Onsager's bound for Ga¹⁶⁺

In atomic units and in the continuum, 15 electrons around a fixed charge 31 have H = Σ (pᵢ²/2 − 31/rᵢ) + Σ 1/rᵢⱼ, with 105 pairs. Bound the lowest energy E.

Final and intermediate bounds are rounded outwards (lower ones down, upper ones up), with their coefficients rounded in the safe direction. Gaps and percentages come from the printed numbers.

1. Bare shells. The repulsion is positive and can be dropped. The levels −961/(2n²), with 2n² places each, fill as 2, 8, 5, so E ≥ −(961/2)·(2 + 8/4 + 5/9) = −39401/18 ≥ −2189.0.

2. Screened shells. Let v = δ/(e^(δr) − 1). Lowering the centrifugal 1/r² to v² + δv makes −31v solvable (Eckart), with levels −(31/n − nδ/2)²/2 for all ℓ < n. Once n²δ ≥ 62 a level counts as 0, which is higher. Their filled sum is at least
S = −(31 − δ/2)² − 4(31/2 − δ)² − (5/2)(31/3 − 3δ/2)² = −39401/18 + 465δ/2 − 79δ²/8.
A cloud with potential Q(1/r − v) turns p²/2 − 31/r into Q/31 of the screened operator plus 1 − Q/31 of the bare one, and each is filled separately.

3. Onsager's inequality. The kernel (1 − e^(−μr))/r < 1/r is positive definite, and completing its square about a potential u(r)/r with u(0) = 0 gives Σ 1/rᵢⱼ ≥ Σ u(rᵢ)/rᵢ − ½∫(u′² + u″²/μ²)dr − 15μ/2. For u = Q(1 − rv) the integral term is Q²(δ + δ³/(5μ²))(15 − π²)/36, and (15 − π²)/36 < 1/7. The best μ/δ is near (4Q²/525)^(1/3). Here and below, the rows show the best Q from a scan of integers, and a few others.
Q = 7, μ = 0.72δ: E ≥ (7/31)S − (24/31)·2189.0 − (49/7 + 49/(35·0.72²) + 15·0.72/2)δ ≥ −2189.0 + 37.39δ − 2.230δ², at least −2032.3 for δ = 8.4.
Q = 11, μ = 0.97δ: E ≥ (11/31)S − (20/31)·2189.0 − (121/7 + 121/(35·0.97²) + 15·0.97/2)δ ≥ −2189.0 + 54.26δ − 3.505δ², at least −1979.1 for δ = 7.7.
Q = 15, μ = 1.2δ: E ≥ (15/31)S − (16/31)·2189.0 − (225/7 + 225/(35·1.2²) + 15·1.2/2)δ ≥ −2189.0 + 66.89δ − 4.779δ², at least −1955.0 for δ = 7.
Q = 17, μ = 1.3δ: E ≥ (17/31)S − (14/31)·2189.0 − (289/7 + 289/(35·1.3²) + 15·1.3/2)δ ≥ −2189.0 + 71.57δ − 5.416δ², at least −1952.6 for δ = 6.6.

4. A trial state. For this bound, take the filling 1s² 2p⁶ 2s² 3d⁵, which needn't be the atom's own. Average over determinants and drop exchange. By Newton's theorem each pair repels by at most ⟨1/r⟩ of its later member, so each subshell sees a point charge Z* and can be hydrogenic. Within a nodeless one there is a further factor 1 − C(4n, 2n)/16ⁿ, at most 5/8 for 1s, 0.73 for 2p and 0.78 for 3d. Some combination of hydrogenic 1s and 2s is orthogonal to the 1s already chosen, and serves as 2s with energy at most −Z*²/8.
1s²: Z* = 31 − 5/16 = 30.6875, energy −2·30.6875²/2 ≤ −941.7
2p⁶: Z* = 31 − 2 − 2.5·0.73 = 27.175, energy −6·27.175²/8 ≤ −553.8
2s²: Z* = 31 − 8 − 0.5 = 22.5, energy −2·22.5²/8 ≤ −126.5
3d⁵: Z* = 31 − 10 − 2·0.78 = 19.44, energy −5·19.44²/18 ≤ −104.9
The sum gives E ≤ −1726.9.

Result: −1952.6 ≤ E ≤ −1726.9. Relative to the trial state's total binding, 1726.9, the gaps are 26.8% (no repulsion) and 13.1% (Onsager). Screening with Q = 17 closes 51.2% of the first gap.

Uncertified slack: at Q = 17 and δ = 6.6 the true one-particle levels are 1s² −427.38, 2s² −75.74, 2p⁶ −73.91, 3s² −21.71, 3p³ −20.47. They sum to about −1554.5, against (17/31)S − (14/31)·2189.0 ≈ −1583.4, so step 2 loses 28.9. A numerical mean field with exchange gives −1792.4, which is 65.5 below the trial bound. That leaves 131.3 of the gap 225.7 to Onsager's step and that estimate's own error.

Second case. Onsager's bound for As¹⁸⁺. 15 electrons around a fixed charge 33 have H = Σ (pᵢ²/2 − 33/rᵢ) + Σ 1/rᵢⱼ, with 105 pairs.

1. Bare shells. The levels −1089/(2n²), with 2n² places each, fill as 2, 8, 5, so E ≥ −(1089/2)·(2 + 8/4 + 5/9) = −2480.5.

2. Screened shells. Their filled sum is at least
S = −(33 − δ/2)² − 4(33/2 − δ)² − (5/2)(11 − 3δ/2)² = −4961/2 + 495δ/2 − 79δ²/8.

3. One kernel for everything. The kernel w = 1/r − v has a positive Fourier transform (Mathieu's inequality), and w(0) = δ/2. So the w-energy of 15 unit charges and a central −Q, self-energies included, isn't negative: Σ 1/rᵢⱼ ≥ QΣ w(rᵢ) − (15 + Q²)δ/4.
Q = 7: E ≥ (7/33)S − (26/33)·2480.5 − (15/4 + 49/4)δ ≥ −2480.5 + 36.5δ − 2.095δ², at least −2321.6 for δ = 8.7.
Q = 10: E ≥ (10/33)S − (23/33)·2480.5 − (15/4 + 100/4)δ ≥ −2480.5 + 46.25δ − 2.993δ², at least −2301.9 for δ = 7.7.
Q = 15: E ≥ (5/11)S − (6/11)·2480.5 − (15/4 + 225/4)δ ≥ −2480.5 + 52.5δ − 4.489δ², at least −2327.1 for δ = 5.8.

4. Onsager's inequality. The kernel (1 − e^(−μr))/r < 1/r is positive definite, and completing its square about a potential u(r)/r with u(0) = 0 gives Σ 1/rᵢⱼ ≥ Σ u(rᵢ)/rᵢ − ½∫(u′² + u″²/μ²)dr − 15μ/2. The best μ/δ is near (4Q²/525)^(1/3).
Q = 7, μ = 0.72δ: E ≥ (7/33)S − (26/33)·2480.5 − (49/7 + 49/(35·0.72²) + 15·0.72/2)δ ≥ −2480.5 + 37.39δ − 2.095δ², at least −2313.7 for δ = 8.9.
Q = 11, μ = 0.97δ: E ≥ (1/3)S − (2/3)·2480.5 − (121/7 + 121/(35·0.97²) + 15·0.97/2)δ ≥ −2480.5 + 54.26δ − 3.292δ², at least −2257.0 for δ = 8.2.
Q = 15, μ = 1.2δ: E ≥ (5/11)S − (6/11)·2480.5 − (225/7 + 225/(35·1.2²) + 15·1.2/2)δ ≥ −2480.5 + 66.89δ − 4.489δ², at least −2231.4 for δ = 7.5.
Q = 17, μ = 1.3δ: E ≥ (17/33)S − (16/33)·2480.5 − (289/7 + 289/(35·1.3²) + 15·1.3/2)δ ≥ −2480.5 + 71.57δ − 5.088δ², at least −2228.9 for δ = 7.

5. A trial state.
1s²: Z* = 33 − 5/16 = 32.6875, energy −2·32.6875²/2 ≤ −1068.4
2p⁶: Z* = 33 − 2 − 2.5·0.73 = 29.175, energy −6·29.175²/8 ≤ −638.3
2s²: Z* = 33 − 8 − 0.5 = 24.5, energy −2·24.5²/8 ≤ −150.0
3d⁵: Z* = 33 − 10 − 2·0.78 = 21.44, energy −5·21.44²/18 ≤ −127.6
The sum gives E ≤ −1984.3.

Result: −2228.9 ≤ E ≤ −1984.3. Relative to the trial state's total binding, 1984.3, the gaps are 25.0% (no repulsion), 16.0% (Onsager, one kernel) and 12.3% (Onsager). Screening with Q = 17 closes 50.7% of the first gap.

Uncertified slack: at Q = 17 and δ = 7 the true one-particle levels are 1s² −488.15, 2s² −88.99, 2p⁶ −87.05, 3s² −26.71, 3p³ −25.38. They sum to about −1806.1, against (17/33)S − (16/33)·2480.5 ≈ −1837.3, so step 2 loses 31.2. A numerical mean field with exchange gives −2056.0, which is 71.7 below the trial bound. That leaves 141.7 of the gap 244.6 to Onsager's step and that estimate's own error.

Third case. Onsager's bound for Te³⁷⁺. 15 electrons around a fixed charge 52 have H = Σ (pᵢ²/2 − 52/rᵢ) + Σ 1/rᵢⱼ, with 105 pairs.

1. Bare shells. The levels −1352/n², with 2n² places each, fill as 2, 8, 5, so E ≥ −1352·(2 + 8/4 + 5/9) = −55432/9 ≥ −6160.

2. Screened shells. Their filled sum is at least
S = −(52 − δ/2)² − 4(26 − δ)² − (5/2)(52/3 − 3δ/2)² = −55432/9 + 390δ − 79δ²/8.

3. Onsager's inequality. The kernel (1 − e^(−μr))/r < 1/r is positive definite, and completing its square about a potential u(r)/r with u(0) = 0 gives Σ 1/rᵢⱼ ≥ Σ u(rᵢ)/rᵢ − ½∫(u′² + u″²/μ²)dr − 15μ/2. The best μ/δ is near (4Q²/525)^(1/3).
Q = 7, μ = 0.72δ: E ≥ (7/52)S − (45/52)·6160 − (49/7 + 49/(35·0.72²) + 15·0.72/2)δ ≥ −6160 + 37.39δ − 1.330δ², at least −5898 for δ = 14.
Q = 11, μ = 0.97δ: E ≥ (11/52)S − (41/52)·6160 − (121/7 + 121/(35·0.97²) + 15·0.97/2)δ ≥ −6160 + 54.26δ − 2.089δ², at least −5808 for δ = 13.
Q = 15, μ = 1.2δ: E ≥ (15/52)S − (37/52)·6160 − (225/7 + 225/(35·1.2²) + 15·1.2/2)δ ≥ −6160 + 66.89δ − 2.849δ², at least −5768 for δ = 12.
Q = 17, μ = 1.3δ: E ≥ (17/52)S − (35/52)·6160 − (289/7 + 289/(35·1.3²) + 15·1.3/2)δ ≥ −6160 + 71.57δ − 3.229δ², at least −5764 for δ = 11.

4. A trial state.
1s²: Z* = 52 − 5/16 = 51.6875, energy −2·51.6875²/2 ≤ −2671
2p⁶: Z* = 52 − 2 − 2.5·0.73 = 48.175, energy −6·48.175²/8 ≤ −1740
2s²: Z* = 52 − 8 − 0.5 = 43.5, energy −2·43.5²/8 ≤ −473
3d⁵: Z* = 52 − 10 − 2·0.78 = 40.44, energy −5·40.44²/18 ≤ −454
The sum gives E ≤ −5338.

Result: −5764 ≤ E ≤ −5338. Relative to the trial state's total binding, 5338, the gaps are 15.4% (no repulsion) and 8.0% (Onsager). Screening with Q = 17 closes 48.2% of the first gap.

Uncertified slack: at Q = 17 and δ = 11 the true one-particle levels are 1s² −1263.4, 2s² −263.7, 2p⁶ −260.7, 3s² −96.1, 3p³ −94.0. They sum to about −5093, against (17/52)S − (35/52)·6160 ≈ −5148, so step 2 loses 55. A numerical mean field with exchange gives −5469, which is 131 below the trial bound. That leaves 240 of the gap 426 to Onsager's step and that estimate's own error.

Rescaling step 1 shows that a state with kinetic energy T has a nuclear attraction of at most 2√(6160T). In the state of energy E, T = −E ≥ 5338 by the virial theorem, and the repulsion is the attraction less 2T. That falls with T here, so ⟨Σ 1/rᵢⱼ⟩ ≤ 2√(6160·5338) − 2·5338 ≤ 793.